A wire network of four cells at flux 1/2 per square

1 1 2 ·
1 1 · ·
3 1 4 4

Equal digits mark the unit squares of one cell, and thin wires follow the cells' outlines. With f = 1/2 flux quanta per square, bound the lowest eigenvalue λ of (−i d/ds − a)², where a is the vector potential along a wire and junctions are Kirchhoff. In a superconductor, λ sets the Little–Parks shift of Tc.

Bounds are rounded outwards (lower ones down, upper ones up). Percentages come from the printed bounds.

From the picture's lower left corner, the junctions are at A(2, 3), B(2, 2), C(0, 1), D(2, 1), E(1, 0), F(2, 0). A ring of length P whose flux is δ from an integer costs at least (2πδ/P)². Share out each wire's kinetic energy among rings:

cells enclosed | wires | P | flux | level | share | share×level ≥
1 | AB AC BD CE DF EF | 10 | 5/2 | π²/100 | 1/3 | 0.0328
2 | AB AB′ | 4 | 1/2 | π²/16 | 1/6 | 0.1028
3 | CE CE′ | 4 | 1/2 | π²/16 | 1/6 | 0.1028
1, 4 | AB AC BD CE DF′ EF | 14 | 7/2 | π²/196 | 1/2 | 0.0251
1, 2, 3, 4 | AB′ AC BD CE′ DF′ EF | 16 | 9/2 | π²/256 | 1/6 | 0.0064

No wire's shares may exceed 1 in all, and each wire collects share×level from every ring through it. The phase θ is for later.

wire | cells beside it | ℓ | θ = 2πf∫x dy | share used | cost per probability
AB | 1, 2 | 1 | −2π | 1 | 0.0328 + 0.1028 + 0.0251 = 0.1607
AB′ | 2 | 3 | −3π | 1/3 | 0.1028 + 0.0064 = 0.1092
AC | 1 | 4 | 0 | 1 | 0.0328 + 0.0251 + 0.0064 = 0.0643
BD | 1 | 1 | −2π | 1 | 0.0328 + 0.0251 + 0.0064 = 0.0643
CE | 1, 3 | 2 | −π | 1 | 0.0328 + 0.1028 + 0.0251 = 0.1607
CE′ | 3 | 2 | 0 | 1/3 | 0.1028 + 0.0064 = 0.1092
DF | 1, 4 | 1 | −2π | 1/3 | 0.0328
DF′ | 4 | 5 | −4π | 2/3 | 0.0251 + 0.0064 = 0.0315
EF | 1 | 1 | 0 | 1 | 0.0328 + 0.0251 + 0.0064 = 0.0643

The cheapest wire bounds the whole, so λ ≥ 0.0315, set by DF′. From above, London's trial state has constant modulus. If its phase winds (2, 1, 1, 1) times around the cells, its loop currents 2πj obey Kirchhoff's equations, with lengths as resistances and winding − flux as the source:

10j₁ − j₂ − 2j₃ − j₄ = 2 − 5/2
−j₁ + 4j₂ = 1 − 1/2
−2j₁ + 4j₃ = 1 − 1/2
−j₁ + 6j₄ = 1 − 1

Thus j = (−12, 100, 97, −2)/824, and Σj×(right side) = 209/1648. Times 4π², over the total length 20, this gives λ ≤ 0.2504. The windings (2, 0, 1, 1) give the next-lowest value, 0.2791.

Solving on each wire gives an exact count. The levels below k² number Σ⌊kℓ/π⌋ plus the negative pivots of the Hermitian matrix with diagonal Σ cot kℓ and off-diagonals −Σexp(iθ)/sin kℓ.

Here every kℓ is below π, so only the pivots count.

k | pivots, A to F | count
0.3243 | 3.94, 5.69, 2.60, 4.14, 5.61, 0.0010 | 0
0.3244 | 3.93, 5.68, 2.60, 4.13, 5.61, −0.0014 | 1

The count gives 0.105170 ≤ λ ≤ 0.105236. The rings reach 30% of that upper bound, and London's exceeds it by 138%.

The three methods at this and other fields:

flux f | rings' bound, best shares | λ | London's bound | windings
1/12 | 0.0311 | 0.0620 to 0.0621 | 0.0719 | (1, 0, 0, 0)
1/6 | 0.0286 | 0.0574 to 0.0575 | 0.0641 | (1, 0, 0, 0)
1/4 | 0.0703 | 0.141 to 0.142 | 0.173 | (1, 0, 0, 1)
1/3 | 0.0375 | 0.139 to 0.140 | 0.151 | (2, 0, 0, 1)
5/12 | 0.0285 | 0.122 to 0.123 | 0.212 | (2, 0, 0, 1)
1/2 | 0.0329 | 0.105170 to 0.105236 | 0.251 | (2, 1, 1, 1)